Bazley's bounds for two particles on a 4-sphere, with dipolar repulsion

Two spin-½ fermions on the surface of a 4-sphere in ℝ⁵ have H = −½(∇₁² + ∇₂²) + V, with V = 20/r³ along the chord r, for unit radius. E is the lowest level of symmetry ¹S, whose states are functions of r alone.

Bounds are rounded outwards (lower ones down, upper ones up); a tiny safety margin can shift even round values. Gaps come from the printed numbers.

Write the state as f(r) times the free state with orbital momenta 0 and 0. On f, H = K + V, and means ⟨…⟩ have the weight r³(4 − r²) on [0, 2]. Here Krᵏ = ¼k(k + 6) rᵏ − k(k + 2) rᵏ⁻², so Kr² = −8 + 4r² and Kr⁴ = −24r² + 10r⁴. ⟨Krᵏ⟩ = 0 and ⟨r⟩ = 48/35 give ⟨r⁻³⟩ = 1, ⟨r⁻¹⟩ = 4/5, ⟨r²⟩ = 2, ⟨r³⟩ = 64/21, ⟨r⁴⟩ = 24/5, ⟨r⁵⟩ = 256/33, ⟨r⁶⟩ = 64/5, ⟨r⁷⟩ = 3072/143, ⟨r⁸⟩ = 256/7, ⟨r⁹⟩ = 4096/65 and ⟨r¹¹⟩ = 16384/85.

K has eigenfunctions f₀ = 1, f₁ = 1 − (1/2)r² and f₂ = 1 − (5/4)r² + (5/16)r⁴, at 0, 4 and 10, and ⟨f₁²⟩ = ⟨1 − r² + (1/4)r⁴⟩ = 1 − 2 + 6/5 = 1/5 and ⟨f₂²⟩ = ⟨1 − (5/2)r² + (35/16)r⁴ − (25/32)r⁶ + (25/256)r⁸⟩ = 1 − 5 + 21/2 − 10 + 25/7 = 1/14. If P projects on the first n, Schwarz's inequality gives Bazley's V ≥ P(PV⁻¹P)⁻¹P. K plus this smaller operator is an n × n matrix with all other levels untouched, so its levels are lower bounds. V⁻¹ = r³/20 needs
⟨f₀|r³|f₀⟩ = ⟨r³⟩ = 64/21
⟨f₀|r³|f₁⟩ = ⟨r³ − (1/2)r⁵⟩ = 64/21 − 128/33 = −64/77
⟨f₁|r³|f₁⟩ = ⟨r³ − r⁵ + (1/4)r⁷⟩ = 64/21 − 256/33 + 768/143 = 1984/3003
⟨f₀|r³|f₂⟩ = ⟨r³ − (5/4)r⁵ + (5/16)r⁷⟩ = 64/21 − 320/33 + 960/143 = 64/1001
⟨f₁|r³|f₂⟩ = ⟨r³ − (7/4)r⁵ + (15/16)r⁷ − (5/32)r⁹⟩ = 64/21 − 448/33 + 2880/143 − 128/13 = −64/273
⟨f₂|r³|f₂⟩ = ⟨r³ − (5/2)r⁵ + (35/16)r⁷ − (25/32)r⁹ + (25/256)r¹¹⟩ = 64/21 − 640/33 + 6720/143 − 640/13 + 320/17 = 12224/51051.
Normalized, V⁻¹ ≈ [[0.1524, −0.09293, 0.01196], [−0.09293, 0.1652, −0.09807], [0.01196, −0.09807, 0.1676]], which is inverted before rounding.
n = 1 gives the level 20/(64/21) ≈ 6.563, but f₁ stays at 4, so only E ≥ 4.
For n = 2, inverting and adding K gives [[9.990, 5.621], [5.621, 13.217]], with lowest eigenvalue 11.6035 − √(1.6135² + 5.621²) ≈ 5.756 < 10, so E ≥ 5.755.
For n = 3, inverting and adding K gives [[12.045, 9.602, 4.759], [9.602, 20.932, 9.222], [4.759, 9.222, 21.022]], with lowest eigenvalue 5.818 < 18, so E ≥ 5.818.

From above, ⟨1/r³ − (1/2)/r⟩ = 1 − 2/5 = 3/5 and ⟨1/r³ − 1/r + (1/4)r⟩ = 1 − 4/5 + 12/35 = 19/35 give the Ritz matrix [[20.0000, 26.8328], [26.8328, 58.2857]], with lowest eigenvalue 39.14285 − √(19.14285² + 26.8328²) ≈ 6.182. Here are the bounds on E, with gaps relative to V's shift of this level, about 5.82.
n | lower | upper | gap
1 | 4.000 | 20.001 | 275%
2 | 5.755 | 6.182 | 7.3%
4 | 5.82224 | 5.82289 | 0.011%
8 | 5.8225980 | 5.8226047 | 0.00012%
16 | 5.8225996287 | 5.8225996305 | 3.1×10⁻⁸%
Inner projections and Rayleigh–Ritz on 12 powers of r, odd ones included (60 ms), give 5.82259962953 ≤ E ≤ 5.82259963041.